Quantum Max Cut on a triangle-free graph with 7 vertices and 8 edges

On 7 qubits, hᵢⱼ = (1 − SWAPᵢⱼ)/2 projects on a singlet. Bound the top eigenvalue λ of Σ hᵢⱼ over the 8 edges 1–2, 1–5, 2–3, 3–4, 3–7, 4–5, 5–6, 6–7.

Bounds are rounded outwards (lower ones down, upper ones up). Percentages come from the printed bounds, and the share of λ that the matching achieves is rounded down.

Any state's score bounds λ from below. A maximum cut, {1,3,4,6} | {2,5,7}, misses 3–4, and scores 7/2 as a product state. Singlets on the matching 1–5, 3–4, 6–7 leave 1/4 on the other edges, and score 3 + 5/4 = 4.25.

From above, a star of d edges has Σh ≤ (d+1)/2, so the positive parts of 2⟨h⟩ − 1 form a fractional matching. Its dual, yᵢ + yⱼ ≥ 1 with y = 1/2 on every vertex, gives λ ≤ (8 + 3.5)/2 = 5.75.

Squares of Hermitian operators are nonnegative, and expand by h² = h and {hᵢⱼ, hᵢₖ} = (hᵢⱼ + hᵢₖ − hⱼₖ)/2. Images are under the 4 symmetries generated by (1 2)(3 5)(6 7) and (1 6)(2 7).
  (4 − 3h₁₂ − 2h₁₅)² = 16 − 12h₁₂ − 9h₁₅ − 3h₂₅, weight 9, 4 images
  (3 − 2(h₃₄ + h₄₅))² = 9 − 6(h₃₄ + h₄₅) − 2h₃₅, weight 8
  (7 − 3(h₁₅ + h₅₆) − 4h₄₅)² = 49 − 22.5(h₁₅ + h₅₆) − 28h₄₅ − 6(h₁₄ + h₄₆) − 4.5h₁₆, weight 6, 2 images
The weighted sum is ≥ 0, with constant 4×9×16 + 8×9 + 2×6×49 = 1236. Dropping non-edges, each coefficient of −h should reach 216:
  1–2, 6–7: 2×9×12 = 216
  1–5, 2–3, 3–7, 5–6: 9×9 + 6×22.5 = 216
  3–4, 4–5: 8×6 + 6×28 = 216
So λ ≤ 1236/216 < 5.7223.

Diagonalization certifies 4.98770 ≤ λ ≤ 4.98771. Measured from the lower end, the stars are 15% off and these squares 15%. At level k of a hierarchy, a semidefinite program finds the best sum of squares of degree-k polynomials in Paulis or swaps:
  Pauli level 1 (8 moments): λ ≤ 6.9927, 40% off
  swap level 1 (41 moments): λ ≤ 5.1372, 3.0% off
  Pauli level 2 (41 moments): λ ≤ 5.0617, 1.5% off
  swap level 2 (73 moments, 0.4 s): λ ≤ 4.98771, <0.001% off

Uncertified ⟨h⟩ at swap level 1 (in brackets, the top eigenstate), for one edge of each symmetry class: 0.72 (0.66) on 1–2, 0.64 (0.69) on 1–5, 0.57 (0.45) on 3–4. The relaxation puts 7.600 on the 21 pairs within {1…7}, where a total spin ≥ 1/2 allows (7 − 1)(7 + 3)/8 = 7.5. That constraint alone gives 5.1282, closing 6% of the gap. Summed before rounding, the relaxation puts 3.135 on 1–2, 1–5, 2–3, 3–4, 4–5, whose top eigenvalue is ≈ 3.118. That constraint with its symmetry images gives 5.1362, closing 1% of the gap.

Total spin 7/2 scores 0. For each lower total spin S, the top eigenvalue, and its bound from swap level 1 with ⟨hS²⟩ = S(S+1)⟨h⟩ imposed:
  S = 5/2, irrep [6,1], dimension 7 − 1 = 6: x/2 ≈ 2.207, where x² − 6x + 7 = 0; bound 2.286
  S = 3/2, irrep [5,2], dimension 21 − 7 = 14: 4.208; bound 4.263
  S = 1/2, irrep [4,3], dimension 35 − 21 = 14: x/2 ≈ 4.988, where x³ − 17x² + 81x − 109 = 0; bound 5.083
Only S = 1/2 has a bound reaching λ.

By the printed squares alone, the matching achieves 4.25/5.7223 ≥ 74.2% of λ. With an integral matching the star formula would read (8 + 3)/2 = 5.5, which the squares miss but diagonalization confirms.